The three lowest ³D levels of O⁶⁺, with all forces screened at κ = 0.03

Two electrons move in continuous space around a fixed nucleus of charge 8. In atomic units,
H = p₁²/2 + p₂²/2 − 8exp(−0.03r₁)/r₁ − 8exp(−0.03r₂)/r₂ + exp(−0.03r₁₂)/r₁₂.
The ³D sector has L = 2, even parity and antisymmetry in the positions of 1 and 2. Its continuum starts at E∞, the screened 1s energy of O⁷⁺. Enclose its lowest levels E₁ ≤ E₂ ≤ E₃, relative to the binding energies Bₖ = E∞ − Eₖ, taking the bound on E₄ from a homotopy.

Bounds and the final ranges are rounded outwards (lower ends down, upper ends up), but Ritz values along the path to the nearest. Gaps, shortfalls and margins come from the printed numbers, unless stated otherwise.

The start. Dropping exp(−0.03r₁₂)/r₁₂ leaves H(0), two electrons in −8exp(−0.03r)/r. Counting nodes in interval arithmetic gives −31.76067333 ≤ E∞ ≤ −31.76067332. Every other orbital lies above −7.8, and twice that exceeds E∞, so below E∞ one electron stays in 1s. Screening raises a level by between 0 and 0.24:
orbital | Coulomb | screened ≥ | Coulomb + 0.24
3d | −3.55556 | −3.32026 | −3.31556
4d | −2.00000 | −1.76921 | −1.76000
5d | −1.28000 | −1.05486 | −1.04000
6d | −0.88889 | −0.67040 | −0.64889
7d | −0.65306 | −0.44216 | −0.41306
8d | −0.50000 | −0.29742 | −0.26000
9d | −0.39506 | −0.20148 | −0.15506
10d | −0.32000 | −0.13599 | −0.08000
Adding E∞, the lowest ³D levels of H(0) are at least −35.0810 (1s3d), −33.5299 (1s4d), −32.8156 (1s5d), −32.4311 (1s6d), −32.2029 (1s7d), −32.0581 (1s8d), −31.9622 (1s9d) and −31.8967 (1s10d).

The homotopy. H(t) = H(0) + t exp(−0.03r₁₂)/r₁₂ increases with t, so a lower bound on a level holds for all later t. Each step picks a t at which level j is still under the known bound ρ on level j + 1, and bounds level j by Temple's inequality, Eⱼ ≥ ⟨H⟩ − σ²/(ρ − ⟨H⟩), for a function of 156 terms with variance σ². It starts from H(0)'s level 7, and rounds each bound down:
t | known | ⟨H(t)⟩ | σ² | new
1 | E₇ ≥ −31.9622 | −31.97048 | 4.47e-6 | E₆ ≥ −31.9711
1 | E₆ ≥ −31.9711 | −32.07894 | 7.63e-5 | E₅ ≥ −32.0797
1 | E₅ ≥ −32.0797 | −32.23435 | 0.002868 | E₄ ≥ −32.2529
So the index falls from 7 to 4, and that level's Ritz value at t = 1 is −32.2528.

The lowest Ritz values along the path, in the homotopy's space of 156 terms:
t | E₁ | E₂ | E₃ | E₄ | E₅
0 | −35.0809 | −33.5299 | −32.8155 | −32.4311 | −32.2028
0.25 | −34.8702 | −33.4146 | −32.7444 | −32.3839 | −32.1701
0.5 | −34.6664 | −33.3032 | −32.6758 | −32.3385 | −32.1387
0.75 | −34.4695 | −33.1957 | −32.6096 | −32.2948 | −32.1085
1 | −34.2794 | −33.0920 | −32.5459 | −32.2528 | −32.0796

Temple and Lehmann. Take the bound on E₄ as ρ = −32.2529. No level lies between E₃ and ρ, so (H − E₃)(H + 32.2529) ≥ 0. Any ψ with ⟨H⟩ < −32.2529 and variance σ² then gives E₃ ≥ ⟨H⟩ − σ²/(−32.2529 − ⟨H⟩). Temple's bound uses the third Rayleigh–Ritz function, and Lehmann's the function that maximizes the right-hand side, among
ψ = [w₂²P(Ω) + w₁w₂P(Ω − 2) + w₁²P(Ω − 4)] exp(−8r₁ − 1.4r₂) + [w₂²P(Ω − 2) + w₁w₂P(Ω − 3)] exp(−8r₁ − 8r₂) − (1 ↔ 2),
where wⱼ = xⱼ + iyⱼ, and each P(n) is any polynomial of degree n in r₁, r₂, r₁₂ (absent for n < 0). The table gives the Ritz upper bound, that function's variance, the two lower bounds, and the gap from Lehmann to Ritz.
Ω | terms | Ritz | σ² | Temple | Lehmann | gap/B₃ | seconds
1 | 4 | −1.43 | 347 | – | – | – | 0.08
2 | 12 | −32.5458 | 0.00424 | −32.561 | −32.561 | 0.019 | 0.3
3 | 28 | −32.54589 | 0.00207 | −32.5530 | −32.5515 | 0.0071 | 0.5
4 | 57 | −32.54592 | 5.04e-4 | −32.5477 | −32.5472 | 0.0016 | 1
5 | 103 | −32.54593 | 7.40e-5 | −32.54619 | −32.54609 | 2.0e-4 | 3
6 | 171 | −32.545935 | 7.04e-6 | −32.545960 | −32.545949 | 1.8e-5 | 6
Up to Ω = 1 the Ritz value exceeds −32.2529, so no lower bound is given. Interval arithmetic certifies −32.545949 ≤ E₃ ≤ −32.545935, and the upper bound gives the scale B₃ ≈ 0.7853.

A certificate of 10 terms:
ψ = (1 − 0.923r₂ + 0.0079r₁₂ + 0.174r₂² + 0.00000474r₁r₁₂ − 0.00282r₁₂² + 0.00263r₂³ + 0.000297r₁₂³) w₂² exp(−8r₁ − 1.4r₂) + (−0.358r₂ + 0.624r₁₂) w₂² exp(−8r₁ − 8r₂) − (1 ↔ 2)
has ⟨H⟩ ≈ −32.54590 and σ² ≈ 0.00179. Subtracting 0.00179/0.293 gives E₃ ≥ −32.5521, which is 0.0079 B₃ short of the upper bound. Refitting without each term in turn, with unrounded coefficients, multiplies the shortfall by 13, 8.0, 1.2, 3.0, 1.0, 1.2, 1.0, 1.2, 1.1, 1.9.

Where the slack in E₃ is. By quadrature, each range of the larger distance holds these shares of the Ritz function's probability and variance:
max(r₁, r₂) | probability at Ω = 5 | σ² at Ω = 2 | σ² at Ω = 5
below 0.06 | < 0.1% | < 0.1% | 0.1%
0.06 to 0.6 | 0.7% | 55.2% | 55.5%
0.6 to 5 | 41.8% | 43.2% | 35.9%
5 to 10 | 57.4% | 1.6% | 7.4%
above 10 | 0.1% | < 0.1% | 1.1%

Level 2. The lower bound on E₃, rounded down, now serves as ρ = −32.546, with
ψ = [w₂²P(Ω) + w₁w₂P(Ω − 2) + w₁²P(Ω − 4)] exp(−8r₁ − 2.3r₂) + [w₂²P(Ω − 2) + w₁w₂P(Ω − 3)] exp(−8r₁ − 8r₂) − (1 ↔ 2).
Ω | terms | Ritz | σ² | Temple | Lehmann | gap/B₂ | seconds
1 | 4 | −32.77 | 0.824 | −36.5 | −34.3 | 1.1 | 0.05
2 | 12 | −33.061 | 0.175 | −33.41 | −33.141 | 0.060 | 0.2
3 | 28 | −33.0897 | 0.0261 | −33.138 | −33.0949 | 0.0039 | 0.6
4 | 57 | −33.09190 | 0.00197 | −33.0956 | −33.09225 | 2.6e-4 | 1
5 | 103 | −33.092014 | 1.09e-4 | −33.09222 | −33.092038 | 1.8e-5 | 2
6 | 171 | −33.0920181 | 4.35e-6 | −33.0920261 | −33.0920199 | 1.4e-6 | 6
At Ω = 2, by the unrounded values, Lehmann gives up about 0.014 in ⟨H⟩ to cut σ² from 0.175 to 0.0468. So −33.0920199 ≤ E₂ ≤ −33.0920181, and the upper bound gives the scale B₂ ≈ 1.331.

A certificate of 9 terms:
ψ = (1 − 0.14r₂ + 0.0038r₁₂ − 0.14r₁r₂ + 0.14r₁r₁₂ − 0.16r₂³ + 0.038r₁r₂² − 0.038r₁r₁₂²) w₂² exp(−8r₁ − 2.3r₂) + (0.43r₁₂) w₂² exp(−8r₁ − 8r₂) − (1 ↔ 2)
has ⟨H⟩ ≈ −33.08344 and σ² ≈ 0.00857. Subtracting 0.00857/0.53744 gives E₂ ≥ −33.0994, which is 0.0055 B₂ short of the upper bound. Refitted without each term in turn, the shortfall grows by factors of 43, 2.0, 1.1, 1.8, 1.8, 180, 1.7, 1.7, 1.5.

Uncertified moments of three trial functions for E₂, where a cusp is the mean logarithmic slope of ψ at contact:
function | Ritz, Ω = 2 | Lehmann, Ω = 2 | Ritz, Ω = 6
⟨r₁⟩ = ⟨r₂⟩ | 1.428 | 1.357 | 1.597
⟨r₁₂⟩ | 2.676 | 2.535 | 3.013
⟨1/r₁₂⟩ | 0.4868 | 0.5333 | 0.4357
cusp in r₁ (Kato's value: −8) | −8.001 | −8.000 | −8.000

Level 1. The lower bound on E₂, rounded down, now serves as ρ = −33.1, with
ψ = [w₂²P(Ω) + w₁w₂P(Ω − 2) + w₁²P(Ω − 4)] exp(−8r₁ − 3r₂) + [w₂²P(Ω − 2) + w₁w₂P(Ω − 3)] exp(−8r₁ − 8r₂) − (1 ↔ 2).
Ω | terms | Ritz | σ² | Temple | Lehmann | gap/B₁ | seconds
0 | 1 | −34.05 | 0.808 | −34.91 | −34.91 | 0.34 | 0.04
1 | 4 | −34.262 | 0.1024 | −34.351 | −34.305 | 0.017 | 0.07
2 | 12 | −34.27864 | 0.01151 | −34.2885 | −34.2816 | 0.0012 | 0.3
3 | 28 | −34.279348 | 7.50e-4 | −34.27999 | −34.27969 | 1.4e-4 | 0.5
4 | 57 | −34.2793673 | 7.18e-5 | −34.279429 | −34.279413 | 1.8e-5 | 1
5 | 103 | −34.2793679 | 9.20e-6 | −34.2793758 | −34.2793737 | 2.3e-6 | 3
So −34.2793737 ≤ E₁ ≤ −34.2793679, and the upper bound gives the scale B₁ ≈ 2.519.

A certificate of 8 terms:
ψ = (1 + 0.87r₂ + 0.097r₁₂ − 0.13r₁r₂ + 0.13r₁r₁₂ − 0.027r₁₂² + 0.17r₂³) w₂² exp(−8r₁ − 3r₂) + (0.14) w₂² exp(−8r₁ − 8r₂) − (1 ↔ 2)
has ⟨H⟩ ≈ −34.27918 and σ² ≈ 0.00249. Subtracting 0.00249/1.17918 gives E₁ ≥ −34.2813, which is 7.7e-4 B₁ short of the upper bound. Refitted without each term in turn, the shortfall grows by factors of 69, 22, 3.2, 2.2, 2.2, 2.1, 6.6, 1.4.

What mattered for E₁. With the space at Ω = 4 restricted in one way at a time, the unrounded bounds lie this far from the unrounded Ritz value at Ω = 5, in units of B₁:
restriction | terms | Ritz above | Lehmann below
full space | 57 | 2.5e-7 | 1.8e-5
without exp(−8r₁ − 8r₂) | 46 | 1.1e-6 | 5.3e-5
no r₁₂ in P | 29 | 1.0e-4 | 0.0035
even powers of r₁₂ in P | 38 | 1.2e-5 | 9.9e-4
P linear in r₁₂ | 45 | 1.7e-6 | 1.5e-4
P quadratic in r₁₂ | 53 | 3.1e-7 | 2.6e-5
only the factor w₂² | 45 | 1.7e-6 | 6.9e-5

What the starting level buys:
start at t = 0 | steps in t | E₄ ≥ | margin over E₃'s upper bound, in B₃
E₄ ≥ −32.4311 | none | −32.4311 | 0.15
E₅ ≥ −32.2029 | 1 | −32.2531 | 0.37
E₆ ≥ −32.0581 | 1, 1 | −32.253 | 0.37
E₇ ≥ −31.9622 | 1, 1, 1 | −32.2529 | 0.37
E₈ ≥ −31.8967 | 1, 1, 1, 1 | −32.2529 | 0.37

What follows. One unit of energy is about 27.211 eV, and the approximate values come from the lower ends. The last 2 columns show how far each lower bound falls short of the best upper one, divided by that level's scale.
k | Bₖ | ≈ Bₖ in eV | H(0) | Lehmann
1 | 2.5186945 to 2.5187004 | 68.5 | 0.32 | 2.3e-6
2 | 1.3313447 to 1.3313466 | 36.2 | 0.33 | 1.4e-6
3 | 0.785261 to 0.785276 | 21.4 | 0.34 | 1.8e-5
The fourth ³D level is bound by at most 0.50.